Glauber dynamics of a lattice gas on the triangular lattice

Every site of the triangular lattice (each site has 6 neighbours) has a particle (●) or none (○). A configuration's weight has a factor 1/3 per bond with both ends occupied and 1/4 per particle. At rate 1 each site is redrawn given the rest. Bound the generator's least nonzero decay rate Δ, for all large periodic systems whose sides are multiples of 6 cells.

All bounds and ranges are rounded outwards (lower limits down, upper ones up). The percentage width comes from the printed bounds.

Dobrushin's bound. A one-site difference between two coupled copies heals at rate 1. It spreads to a neighbour no faster than its influence, the total variation by which it changes that neighbour's law. So Δ ≥ 1 − Σ influence. Throughout, outside neighbours are treated as independent, even if shared or adjacent, which only adds cases. A site's law, as one neighbour (the partner) changes, with one row for each value of its odds:
other neighbours | odds ●:○ without the partner | P(●) if the partner is ●, ○ | influence (decimals rounded up)
●●●●● | 1:972 | 1/2917, 1/973 | 0.00069
●●●●○ | 1:324 | 1/973, 1/325 | 0.0021
●●●○○ | 1:108 | 1/325, 1/109 | 216/35425
●●○○○ | 1:36 | 1/109, 1/37 | 72/4033
●○○○○ | 1:12 | 1/37, 1/13 | 24/481
○○○○○ | 1:4 | 1/13, 1/5 | 8/65
Here 1 − (6·8/65) gives Δ ≥ 17/65.

Pairs. Minus the generator is a sum H of projectors hₓ = 1 − (conditional average over site x), which commute unless adjacent, so H² ≥ H + Σ{h,h′} over bonds. Also {h,h′} ≥ −c(h + h′), with c the two sites' maximal correlation given the rest. The largest distinct values:
their odds without each other | joint weights | c²
1:4, 1:4 | [[1,12], [12,48]] | 96²/(13·60·13·60) = 64/4225
So the largest c equals the largest influence, and this gains nothing on Dobrushin.

The coefficient of h may depend on the other sites, which h leaves alone. An exact check shows {h,h′} + ah + a′h′ ≥ 0 with these a, listed by the site's odds without its partner, for partner ●, ○:
1:972 → −0.15, 2.74; 1:324 → −0.42, 0.05; 1:108 → 0.13, 0.01; 1:36 → 0.2, 0.02; 1:12 → 0.27, 0.05; 1:4 → 0.38, 0.1
Over its bonds, a site's a add up to −6·0.15 = −0.9 amid ●●●●●●; 2.74 − 5·0.42 = 0.64 amid ●●●●●○; 2·0.05 + 4·0.13 = 0.62 amid ●●●●○○; 3·0.01 + 3·0.2 = 0.63 amid ●●●○○○; 4·0.02 + 2·0.27 = 0.62 amid ●●○○○○; 5·0.05 + 0.38 = 0.63 amid ●○○○○○; 6·0.1 = 0.6 amid ○○○○○○. The largest possible sum is 0.64, so Δ ≥ 0.36.

Clusters. A semidefinite program shares the products in H² among the bonds and the connected sets of k sites, so that each set's Σb{h,h′} + Σah is ≥ 0 for every boundary. Then Δ ≥ 1 − Σa, summed over the sets that contain a site.
k | shapes | boundary cases | Δ ≥ (each a constant) | Δ ≥ (each a depends on the neighbours) | unknowns in the latter | seconds
2 | 1 | 21 | 0.261 | 0.406 | 12 | 0.02
3 | 2 | 161 | 0.630 | 0.665 | 57 | 0.3
4 | 4 | 1220 | 0.645 | 0.673 | 180 | 22
Without the positive products of non-neighbours, k = 4 gives 0.667.

Upper bound. Δ ≤ ⟨H²⟩/⟨H⟩ for any test function. Take Σεₓuₓ, with u = 1, 0 on ●, ○ and ε having phases in multiples of π/3 whose differences have mean cosine −1/2 (averaging over the pattern's symmetric images gives every such bond that mean). With dₓ = hₓuₓ, the ratio is 1 + 2Σ_bonds Re(ε*ε′)⟨dd′⟩/Σ_sites |ε|²⟨d²⟩. Each average lies between its extremes over all boundary conditions of a surrounding patch:
patch | ⟨d²⟩ | ⟨dd′⟩ | Δ ≤
10 sites (0.02 s) | 0.09 to 0.147 | 0.0077 to 0.0167 | 0.843
14 sites (0.03 s) | 0.091 to 0.13 | 0.0077 to 0.0144 | 0.823
20 sites (0.9 s) | 0.092 to 0.105 | 0.0078 to 0.0111 | 0.778
Per cell, the last is 1 + (−3·0.0078)/(0.105). So 0.673 ≤ Δ ≤ 0.778, a width of 13% of the upper bound.